Exactly solvable pieces for the spin-5/2 Heisenberg model on the ruby lattice with centred hexagons, J = (1, 1, 1)

Spins 5/2 sit on the infinite ruby lattice with centred hexagons. Its 2D cell has seven sites (A, B1 to B6), and B5(0,1) is B5 shifted by (0,1) cells. Each cell's 18 bonds form three symmetry classes:
class 1, J₁ = 1: B1–B2, B1–B3, B2–B3, B4–B5, B4–B6, B5–B6 (making triangles)
class 2, J₂ = 1: B1–B4, B1–B5(0,1), B2–B4(1,0), B2–B6(0,1), B3–B5(1,0), B3–B6 (making hexagons)
class 3, J₃ = 1: A–B1, A–B2(−1,0), A–B3(−1,1), A–B4, A–B5(0,1), A–B6(−1,1) (spokes, making six-arm stars)
H = Σ J Sᵢ·Sⱼ counts each bond once, with ħ = 1. Bound the ground-state energy per site, e.

Decimal bounds are rounded outwards (lower ones down, upper ones up). Gaps and percentages come from the printed numbers.

Let cₖ be the mean of ⟨S·S⟩ over class k. The classes have 6/7, 6/7 and 6/7 bonds per site, so e = (6/7)c₁ + (6/7)c₂ + (6/7)c₃. An operator inequality on a small piece, averaged over its symmetry copies, constrains c₁, c₂ and c₃ in any state. Minimizing e under such constraints gives a lower bound. A piece's sites are numbered as listed, and a sum of spins shares its letter with its quantum number.

Single bonds allow −35/4 ≤ c₁, c₂, c₃ ≤ 25/4, so e ≥ −45/2, with the optimum c = (−35/4, −35/4, −35/4).

Stars.
(a) On the five-arm star {B1, A, B2, B3, B4, B5(0,1)}, K = S₂+…+S₆ and T = S₁+K give S₁·K = (1/2)T(T+1) − (1/2)K(K+1) − 35/8, with minimum −135/4 at (K, T) = (25/2, 10) (next −125/4 at (23/2, 9), then −115/4 at (21/2, 8)). Its bonds 1–3, 1–4 (class 1), 1–5, 1–6 (class 2) and 1–2 (class 3) give 2c₁ + 2c₂ + c₃ ≥ −135/4, which the last optimum's −175/4 violates.
(b) On the six-arm star {A, B1, B4, B2(−1,0), B5(0,1), B3(−1,1), B6(−1,1)}, K = S₂+…+S₇ and T = S₁+K give S₁·K = (1/2)T(T+1) − (1/2)K(K+1) − 35/8, with minimum −40 at (K, T) = (15, 25/2) (next −75/2 at (14, 23/2), then −35 at (13, 21/2)). Its six bonds of class 3 give 6c₃ ≥ −40, which the last optimum's −105/2 violates.
By (a) and (b), e = (3/7)(2c₁ + 2c₂ + c₃) + (1/14)(6c₃) ≥ −405/28 − 20/7 = −485/28, now at c = (−25/4, −175/24, −20/3).

Simplices.
(c) On the triangle {A, B1, B4}, T = S₁+S₂+S₃ gives S₁·S₂ + S₁·S₃ + S₂·S₃ = (1/2)T(T+1) − 105/8, with minimum −51/4 at T = 1/2 (next −45/4 at 3/2, then −35/4 at 5/2). Its bonds 2–3 (class 2) and 1–2, 1–3 (class 3) give c₂ + 2c₃ ≥ −51/4, which the last optimum's −165/8 violates.
(d) The triangle {B1, B2, B3} has the levels of (c). Its three bonds of class 1 give 3c₁ ≥ −51/4, which the last optimum's −75/4 violates.
The new optimum also rests on a piece of an earlier kind.
(e) On the two-arm star {B1, B4, B5(0,1)}, K = S₂+S₃ and T = S₁+K give S₁·K = (1/2)T(T+1) − (1/2)K(K+1) − 35/8, with minimum −15 at (K, T) = (5, 5/2) (next −25/2 at (4, 3/2), then −23/2 at (5, 7/2)). Its two bonds of class 2 give 2c₂ ≥ −15, which the last optimum's −175/12 satisfies.
By (e), (c) and (d), e = (3/14)(2c₂) + (3/7)(c₂ + 2c₃) + (2/7)(3c₁) ≥ −45/14 − 153/28 − 51/14 = −345/28, now at c = (−17/4, −15/2, −21/8).

Complete multipartite pieces gain nothing, as c = (−17/4, −15/2, −21/8) still satisfies both inequalities kept for these pieces: 2c₂ + 2c₃ ≥ −30, from equal weights on the square {A, B1, B4, B5(0,1)} (opposite corners first); and 2c₁ + 2c₂ ≥ −30, from equal weights on the square {B1, B6, B3, B4} (opposite corners first).

Pieces with weighted inner bonds.
(f) On the braced square {B1, A, B4, B5(0,1)}, K = S₃+S₄, L = S₂+K and T = S₁+L give 11S₁·L + 5S₂·K = (11/2)T(T+1) − 3L(L+1) − (5/2)K(K+1) − 70, with minimum −745/4 at (K, L, T) = (5, 9/2, 2) and (5, 11/2, 3) (next −725/4 at (5, 7/2, 1) and (5, 13/2, 4)). Its bonds 1–3, 1–4 (class 2) and 1–2, 2–3, 2–4 (class 3), counted with their weights, give 22c₂ + 21c₃ ≥ −745/4, which the last optimum's −1761/8 violates.
(g) On the 6-site piece {B1, B2, B3, A, B4, B5(0,1)}, K = S₂+S₃, L = S₅+S₆, M = S₄+L, N = K+M and T = S₁+N give 6S₁·N + 2S₄·L + 5S₂·S₃ = 3T(T+1) − 3N(N+1) + M(M+1) − L(L+1) + (5/2)K(K+1) − 315/4, with minimum −645/4 at (K, L, M, N, T) = (2, 5, 13/2, 17/2, 6), (2, 5, 15/2, 19/2, 7), (3, 5, 13/2, 19/2, 7) and (3, 5, 15/2, 21/2, 8) (next −637/4 at (2, 5, 11/2, 15/2, 5) and (3, 5, 11/2, 17/2, 6)). Its bonds 1–2, 1–3, 2–3 (class 1), 1–5, 1–6 (class 2) and 1–4, 4–5, 4–6 (class 3), counted with their weights, give 17c₁ + 12c₂ + 10c₃ ≥ −645/4, which the last optimum's −377/2 violates.
(h) On the three-triangle windmill {A, B1, B4, B2(−1,0), B6(−1,1), B5(0,1), B3(−1,1)}, K = S₂+S₃, L = S₄+S₅, M = S₆+S₇, N = K+L+M and T = S₁+N give 6S₁·N + 5S₆·S₇ + 5S₄·S₅ + 5S₂·S₃ = 3T(T+1) − 3N(N+1) + (5/2)M(M+1) + (5/2)L(L+1) + (5/2)K(K+1) − 315/2, with minimum −765/4 at (K, L, M, N, T) = (2, 2, 2, 6, 7/2), (2, 2, 3, 7, 9/2), (2, 3, 3, 8, 11/2) and (3, 3, 3, 9, 13/2) (next −745/4), up to swapping like groups of sites. Its bonds 2–3, 4–5, 6–7 (class 2) and 1–2, 1–3, 1–4, 1–5, 1–6, 1–7 (class 3), counted with their weights, give 15c₂ + 36c₃ ≥ −765/4, which the last optimum's −207 violates.
By (f), (g) and (h), e = (50/6307)(22c₂ + 21c₃) + (6/119)(17c₁ + 12c₂ + 10c₃) + (14/2703)(15c₂ + 36c₃) ≥ −18625/12614 − 1935/238 − 105/106 = −133675/12614, now at c = (−40685/10812, −1195/212, −1885/636).

Trial states give upper bounds.
Point the spins in a plane, with A at 0°, B1 at 105°, B2 at 225°, B3 at 345°, B4 at 255°, B5 at 15°, B6 at 135°, and turn them by 120° and 240° per cell along the two axes. Then c₁ = (25/4)cos 120°, c₂ = (25/4)cos 150° and c₃ = (25/4)cos 105°, so e ≤ −8.7045.
Put B3 and B4 down and A, B1, B2, B5 and B6 up, reversing with each step along the second axis. Then 4 of 6, 6 of 6 and 3 of 6 bonds are antiparallel, so c = (−25/12, −25/4, 0) and e ≤ −50/7 < −7.1428.
On each antiparallel bond, with i up and j down, now apply exp(−2iθ SˣᵢSʸⱼ), and write s = sin θ, u = cos θ. These gates commute, and a partner of spin S shortens a site's mean spin by u^(2S). Summing 2S over a site's partners gives m = 15 (A, B1, B2), 20 (B3, B5, B6) and 25 (B4). With g = uᵐ⁻¹, a gated bond's ⟨S·S⟩ is multiplied by gᵢgⱼ + s(gᵢ + gⱼ), and any other's by u^(2S) for each partner that its ends don't share:
  c₁ = (25/24)u²⁰ + (25/24)u³⁰ − (25/12)u³³ − (25/12)u⁴³ − (25/12)su¹⁴ − (25/6)su¹⁹ − (25/12)su²⁴
  c₂ = −(25/12)u³³ − (25/6)u³⁸ − (25/6)su¹⁴ − (25/4)su¹⁹ − (25/12)su²⁴
  c₃ = (25/12)u¹⁰ + (25/24)u¹⁵ − (25/12)u³³ − (25/24)u³⁸ − (25/8)su¹⁴ − (25/12)su¹⁹ − (25/24)su²⁴
At s = 0.06, c ≈ (−2.38246, −6.57953, −0.23915) and e ≤ −7.8866.
Or isolate the 5-site pieces {B6(−1,1), B5(−1,1), A, B2(−1,0), B3(−1,1)} and {B1(0,1), B2(0,1), A(0,1), B4(0,1), B5(0,2)} and the square {B1, B6, B3, B4}, repeated by (1,0) and (1,−2). Rotation-averaged ground states make all other bonds vanish. On {B6(−1,1), B5(−1,1), A, B2(−1,0), B3(−1,1)}, K = S₄+S₅, L = S₃+K, M = S₂+L and T = S₁+M give S₁·M + S₃·K = (1/2)T(T+1) − (1/2)M(M+1) + (1/2)L(L+1) − (1/2)K(K+1) − 35/4, with minimum −30 at (K, L, M, T) = (5, 5/2, 5, 5/2). On {B1, B6, B3, B4}, K = S₁+S₂, L = S₃+S₄ and T = K+L give K·L = (1/2)T(T+1) − (1/2)L(L+1) − (1/2)K(K+1), with minimum −30 at (K, L, T) = (5, 5, 0). So e ≤ (−2 × 30 − 30)/14 = −45/7 < −6.4285.

Each row keeps the pieces above it, except in the last column. Gaps run from the exact fractions above to the −8.7045 of the coplanar state, relative to its magnitude.
pieces added | inequalities kept for these pieces (the strongest for each left side) | e ≥ | gap | e ≥ from these and single bonds
single bonds | 6 | −22.5000 | 158% | −22.5000
stars | 14 | −17.3215 | 99% | −17.3215
simplices | 2 | −12.3215 | 42% | −12.8572
complete multipartite pieces | 2 | −12.3215 | 42% | −20.3572
pieces with weighted inner bonds | 277 | −10.5974 | 22% | −10.5974
The last column also rests on:
  for simplices, e = (3/7)c₂ + (3/7)(c₂ + 2c₃) + (2/7)(3c₁) ≥ −15/4 − 153/28 − 51/14 = −90/7
  for complete multipartite pieces, e = (6/7)c₁ + (3/7)(2c₂ + 2c₃) ≥ −15/2 − 90/7 = −285/14
Of the inequalities kept in all rows together, 285 aren't printed above, as no bound in the table needs them.

So −10.5974 ≤ e ≤ −8.7045. The coplanar state, with c ≈ (−3.125, −5.4127, −1.6176), leaves slack 33.2010 in (f), 26.9966 in (g) and 51.8259 in (h). Multiplied by 50/6307, 6/119 and 14/2703, that is 14%, 72% and 14% of the gap of 1.8929. With e ≤ −8.7045, single bonds and the lettered inequalities force −4.250 ≤ c₁ ≤ −1.554; −7.500 ≤ c₂ ≤ −1.016; −4.890 ≤ c₃ ≤ 1.595.

Varying J₃ alone also uses:
  17c₁ + 12c₂ ≥ −595/4, from weights 6 (1–2, 1–3, 1–4, 1–5) and 5 (4–5) on the 5-site piece {B1, B4, B5(0,1), B2, B3}
  17c₁ + 6c₂ + 11c₃ ≥ −265/2, from weights 6 (1–2, 1–3, 1–4, 1–5) and 5 (2–3, 4–5) on the bow tie {B1, A, B4, B2, B3}
The bound is then a broken line:
J₃ | optimal c | e ≥
0 to 105/374 | (−235/68, −15/2, −85/84) | −2235/238 − (85/98)J₃
105/374 to 325/374 | (−2705/748, −80/11, −5/4) | −24435/2618 − (15/14)J₃
325/374 to 22/17 | (−40685/10812, −1195/212, −1885/636) | −50815/6307 − (1885/742)J₃
22/17 to 2 | (−20495/5236, −1635/308, −955/308) | −6585/833 − (2865/1078)J₃